Barta and Temple with polynomials for a quadratic-plus-quartic potential in a disc

(a) A particle in the unit disc, with ψ = 0 on the boundary, has H = −∇² + V with V = −8r² − 4r⁴ (ħ²/2m = 1). E₀ is its lowest energy. Enclose E₀.
(b) As in (a), with V = −8r² − 8r⁴.

Bounds are rounded outwards (lower ones down, upper ones up), the second level without V is rounded down, and energy variances are rounded up. Gaps and percentages come from the rounded numbers as printed.

(a) The ground state has no node, so work among radial states. Here ∇²ψ = ψ″ + ψ′/r, with weight r.

If ψ > 0 inside, Barta's inequality gives E₀ ≥ inf U, where U = Hψ/ψ.

For ψ = (1 − r²)(1 + r²/4) = 1 − 3r²/4 − r⁴/4, Hψ = 3 − 4r² + 2r⁴ + 5r⁶ + r⁸, and
  (1 − r)(1 + r)(4 + r²)(U − 11/4) = 1 − 31r²/4 + 43r⁴/4 + 20r⁶ + 4r⁸ = (r² − 1/4)²(175/16 + 22r² + 4r⁴) + (169/16)(r² − 9/52)² ≥ 0
so E₀ ≥ 11/4 = 2.75.

For ψ = (1 − r²)(1 + r²/8 − r⁴/4) = 1 − 7r²/8 − 3r⁴/8 + r⁶/4, Hψ = 7/2 − 2r² − 6r⁴ + 13r⁶/2 − r⁸/2 − r¹⁰, and
  (1 − r)(1 + r)(8 + r² − 2r⁴)(U − 171/49) = 4/49 + 59r²/7 − 1839r⁴/49 + 2206r⁶/49 − 4r⁸ − 8r¹⁰ = (r² − 1/2)²[r²(1 − r²)(20 + 8r²) + 736r²/49 + 16/49] + 8r⁴/49 ≥ 0
so E₀ ≥ 171/49 > 3.4897.

Without V the second level of this sector is j² > 30, with j the second zero of the Bessel function of order 0. As
  V + 12 = 12 − 8r² − 4r⁴ = (1 − r²)(12 + 4r²) ≥ 0
H's second level is E₁ ≥ 30 − 12 = 18 = ρ. If E₁ ≥ ρ, then (H − E₀)(H − ρ) ≥ 0, so a state of mean energy η < ρ and variance σ² gives Temple's bounds η − σ²/(ρ − η) ≤ E₀ ≤ η.

For ψ = 1 − 5r²/6 − r⁴/2 + r⁶/3, (H − 4)ψ = −2/3 + 10r²/3 − 22r⁴/3 + 6r⁶ − 2r⁸/3 − 4r¹⁰/3. Averaging over the normalized measure, ⟨rⁿ⟩ = 2/(n + 2). Then
  ‖ψ‖² = ⟨1 − 5r²/3 − 11r⁴/36 + 3r⁶/2 − 11r⁸/36 − r¹⁰/3 + r¹²/9⟩ = 1 − 5/6 − 11/108 + 3/8 − 11/180 − 1/18 + 1/63 = 2563/7560
  (ψ, (H − 4)ψ) = ⟨−2/3 + 35r²/9 − 88r⁴/9 + 92r⁶/9 − 8r⁸/9 − 56r¹⁰/9 + 31r¹²/9 + 4r¹⁴/9 − 4r¹⁶/9⟩ = −2/3 + 35/18 − 88/27 + 23/9 − 8/45 − 28/27 + 31/63 + 1/18 − 4/81 = −404/2835
  ‖(H − 4)ψ‖² = ⟨4/9 − 40r²/9 + 188r⁴/9 − 512r⁶/9 + 284r⁸/3 − 272r¹⁰/3 + 332r¹²/9 + 104r¹⁴/9 − 140r¹⁶/9 + 16r¹⁸/9 + 16r²⁰/9⟩ = 4/9 − 20/9 + 188/27 − 128/9 + 284/15 − 136/9 + 332/63 + 13/9 − 140/81 + 8/45 + 16/99 = 689/6237
so η = 4 + (−404/2835)/(2563/7560) = 27524/7689 and σ² = (689/6237)/(2563/7560) − (3232/7689)² < 0.15. Thus E₀ ≥ 27524/7689 − 0.15/(18 − 27524/7689) > 3.5692.

So 3.5692 ≤ E₀ ≤ 3.5797, a gap of 0.18% of the kinetic energy (5.93). Numerically (uncertified) E₀ ≈ 3.57885. On the same scale the lower bounds 2.7500, 3.4897 and 3.5692 miss it by 14%, 1.5% and 0.16%, and the upper by 0.014%.

(b) For ψ = (1 − r²)(1 + r²/4) = 1 − 3r²/4 − r⁴/4, Hψ = 3 − 4r² − 2r⁴ + 8r⁶ + 2r⁸, and
  (1 − r)(1 + r)(4 + r²)(U − 12/5) = 12/5 − 44r²/5 − 28r⁴/5 + 32r⁶ + 8r⁸ = r²(r² − 1/3)²(112/3 + 8r²) + (92/5)(r² − 19/54)² + 89/729 ≥ 0
so E₀ ≥ 12/5 = 2.4.

For ψ = (1 − r²)(1 + r²/4 − r⁴/4) = 1 − 3r²/4 − r⁴/2 + r⁶/4, Hψ = 3 − 11r⁴ + 10r⁶ + 2r⁸ − 2r¹⁰, and
  (1 − r)(1 + r)(4 + r² − r⁴)(U − 50/17) = 4/17 + 150r²/17 − 648r⁴/17 + 630r⁶/17 + 8r⁸ − 8r¹⁰ = (r² − 1/2)²[r²(1 − r²)(8 + 8r²) + 528r²/17 + 16/17] ≥ 0
so E₀ ≥ 50/17 > 2.9411.

As
  V + 16 = 16 − 8r² − 8r⁴ = (1 − r²)(16 + 8r²) ≥ 0
H's second level is E₁ ≥ 30 − 16 = 14 = ρ.

For ψ = 1 − 4r²/5 − r⁴/2 + 3r⁶/10, (H − 3)ψ = 1/5 + 12r²/5 − 109r⁴/10 + 19r⁶/2 + 8r⁸/5 − 12r¹⁰/5. Averaging over the normalized measure, ⟨rⁿ⟩ = 2/(n + 2). Then
  ‖ψ‖² = ⟨1 − 8r²/5 − 9r⁴/25 + 7r⁶/5 − 23r⁸/100 − 3r¹⁰/10 + 9r¹²/100⟩ = 1 − 4/5 − 3/25 + 7/20 − 23/500 − 1/20 + 9/700 = 607/1750
  (ψ, (H − 3)ψ) = ⟨1/5 + 56r²/25 − 323r⁴/25 + 427r⁶/25 + 17r⁸/100 − 117r¹⁰/10 + 397r¹²/100 + 42r¹⁴/25 − 18r¹⁶/25⟩ = 1/5 + 28/25 − 323/75 + 427/100 + 17/500 − 39/20 + 397/700 + 21/100 − 2/25 = 677/10500
  ‖(H − 3)ψ‖² = ⟨1/25 + 24r²/25 + 7r⁴/5 − 1213r⁶/25 + 3301r⁸/20 − 10019r¹⁰/50 + 877r¹²/20 + 2068r¹⁴/25 − 1076r¹⁶/25 − 192r¹⁸/25 + 144r²⁰/25⟩ = 1/25 + 12/25 + 7/15 − 1213/100 + 3301/100 − 10019/300 + 877/140 + 517/50 − 1076/225 − 96/125 + 144/275 = 4132/86625
so η = 3 + (677/10500)/(607/1750) = 11603/3642 and σ² = (4132/86625)/(607/1750) − (677/3642)² < 0.103. Thus E₀ ≥ 11603/3642 − 0.103/(14 − 11603/3642) > 3.1763.

So 3.1763 ≤ E₀ ≤ 3.1859, a gap of 0.16% of the kinetic energy (6.02). Numerically (uncertified) E₀ ≈ 3.18358. On the same scale the lower bounds 2.4000, 2.9411 and 3.1763 miss it by 13%, 4.0% and 0.12%, and the upper by 0.039%.